Certifying the spin gap of a 12-site piece of the square lattice in the Hubbard model

The sites, with one orbital each, lie on a square grid:

 1   2       3   4
 5   6   7   8   9
    10  11  12

The 15 nearest-neighbour bonds are 1–2, 3–4, 5–6–7–8–9, 10–11–12, 1–5, 2–6, 3–8, 4–9, 6–10, 7–11 and 8–12. The Hamiltonian is H = −t Σ hᵢⱼ + U Σ nᵢ↑nᵢ↓, where hᵢⱼ = Σσ (c†ᵢσ cⱼσ + h.c.) hops along a bond. Here t = 1 and U = 8, so energies are in units of t.

For six electrons in this finite lattice model, E(S) is the lowest energy with total spin S. Which spin lies lowest, and by how much?

Bounds are rounded outwards (lower ones down, upper ones up). Gaps and percentages come from the rounded numbers.

The one-electron levels are ±2.739, ±2.136, ±1.544, ±0.662, ±0.334 and 0 (twice), so six free electrons close a shell below a gap of 0.882. Site by site, the frontier orbitals are (0.37, 0.29, 0.29, 0.37, 0.29, 0.07, −0.21, 0.07, 0.29, −0.25, −0.46, −0.25) at −1.544 and (0.39, 0.13, −0.13, −0.39, 0.13, −0.31, 0, 0.31, −0.13, −0.46, 0, 0.46) at −0.662.

S | multiplets | free electrons | E(S) ≤ (Lanczos vector)
0 | 15,730 | −12.84 | −10.140
1 | 23,166 | −11.96 | −9.607
2 | 8,580 | −10.15 | −8.556
3 | 924 | −7.42 | −7.415

The trial states suggest Δ = E(1) − E(0) ≈ 0.533, but a positive lower bound on Δ needs a lower bound on E(1) above −10.140. We minimize ⟨H⟩ over moments for which ⟨A†B⟩ is a positive semidefinite matrix, and verify the dual solution in interval arithmetic. The sector enters as ⟨A†Z⟩ = 0 for Z = Σnᵢ − 6 and the total Sᶻ − S and S⁺, which annihilate a multiplet's top state. Moments are averaged over the eight permutations of the sites that preserve H. Rung 0 draws A and B from 1, cᵢσ, nᵢ, nᵢ↑nᵢ↓, cᵢ↑cᵢ↓ and the spins Sᵢ, and each later rung adds a family, all together with adjoints, spin-rotated images and i ↔ j.

rung | added | moments | seconds | E(0) ≥ | E(1) ≥ | Δ ≥ | Δ ≤
0 | – | 189 and 341 | 0.3 | −12.839 | −11.957 | −1.817 | 3.232
1 | nᵢ↓cᵢ↑ on the 12 sites | 262 and 487 | 0.5 | −11.084 | −10.727 | −0.587 | 1.477
2 | Sᶻᵢcⱼ↑ + S⁻ᵢcⱼ↓ on the 15 bonds | 564 and 1116 | 2.6 | −10.488 | −10.109 | 0.031 | 0.881
3 | Sᶻᵢcₖ↑ + S⁻ᵢcₖ↓ on the 18 pairs i, k two bonds apart | 1150 and 2419 | 12 | −10.355 | −9.942 | 0.198 | 0.748
4 | c†ᵢσ cⱼσ′ and cᵢσ cⱼσ′ on the 15 bonds | 1430 and 3157 | 20 | −10.332 | −9.876 | 0.264 | 0.725
5 | nᵢcⱼ↑ on the 15 bonds | 2047 and 4437 | 47 | −10.270 | −9.797 | 0.343 | 0.663

Rung 2 is the first to prove Δ > 0, and the last bracket is 60% as wide as the expected gap. For the other spins, rung 1 without the condition on S⁺ gives E(S) ≥ −9.503 for all S ≥ 2. So the ground state is a singlet, and these bounds put every other spin at least 0.343 higher. The differences of each rung's two lower bounds, 0.357, 0.379, 0.413, 0.456 and 0.473 from rung 1 on, are only estimates. At rung 2, a rotation-invariant mixture with only ⟨S²⟩ ≥ 2 has 564 moments and gives E(1) ≥ −10.488, a loss of 0.379. Keeping Sᶻ = 1 but dropping the condition on S⁺ gives −10.109, with no loss at these digits.

Some uncertified moments at rung 5, beside the symmetry-averaged trial states', are:

moment | S = 0, optimum | S = 0, trial | S = 1, optimum | S = 1, trial
⟨Sᶻ₁⟩ | 0.000 | 0.000 | 0.127 | 0.127
⟨Sᶻ₂⟩ | 0.000 | 0.000 | 0.051 | 0.035
⟨Sᶻ₆⟩ | 0.000 | 0.000 | 0.041 | 0.019
⟨Sᶻ₇⟩ | 0.000 | 0.000 | 0.017 | −0.014
⟨Sᶻ₁₀⟩ | 0.000 | 0.000 | 0.163 | 0.221
⟨Sᶻ₁₁⟩ | 0.000 | 0.000 | 0.118 | 0.138
⟨h₁₂⟩ | 0.850 | 0.862 | 0.782 | 0.794
⟨h₂₆⟩ | 0.752 | 0.761 | 0.677 | 0.700
⟨h₆₇⟩ | 0.572 | 0.549 | 0.612 | 0.568
⟨h₆,₁₀⟩ | 0.649 | 0.603 | 0.712 | 0.717
⟨h₇,₁₁⟩ | 0.787 | 0.808 | 0.664 | 0.684
⟨h₁₀,₁₁⟩ | 0.773 | 0.773 | 0.685 | 0.613
electrons per orbital at −2.136 | 1.749 | 1.759 | 1.673 | 1.749
electrons per orbital at −1.544 | 1.666 | 1.725 | 1.118 | 0.977
electrons per orbital at −0.662 | 0.233 | 0.115 | 0.796 | 0.933
electrons per orbital at −0.334 | 0.133 | 0.113 | 0.256 | 0.127

For other values of U the first rungs give these lower bounds on Δ.

U | E(0) ≤ | E(1) ≤ | difference | rung 1 | rung 2 | rung 3
−8 | −27.462 | −22.676 | 4.786 | 2.868 | 3.194 | 3.483
−2 | −14.894 | −13.693 | 1.201 | 0.684 | 0.824 | 0.910
1 | −12.151 | −11.354 | 0.797 | 0.678 | 0.740 | 0.766
2 | −11.625 | −10.891 | 0.734 | 0.400 | 0.579 | 0.648
4 | −10.900 | −10.258 | 0.642 | −0.063 | 0.320 | 0.448
16 | −9.550 | −9.114 | 0.436 | −1.013 | −0.200 | −0.015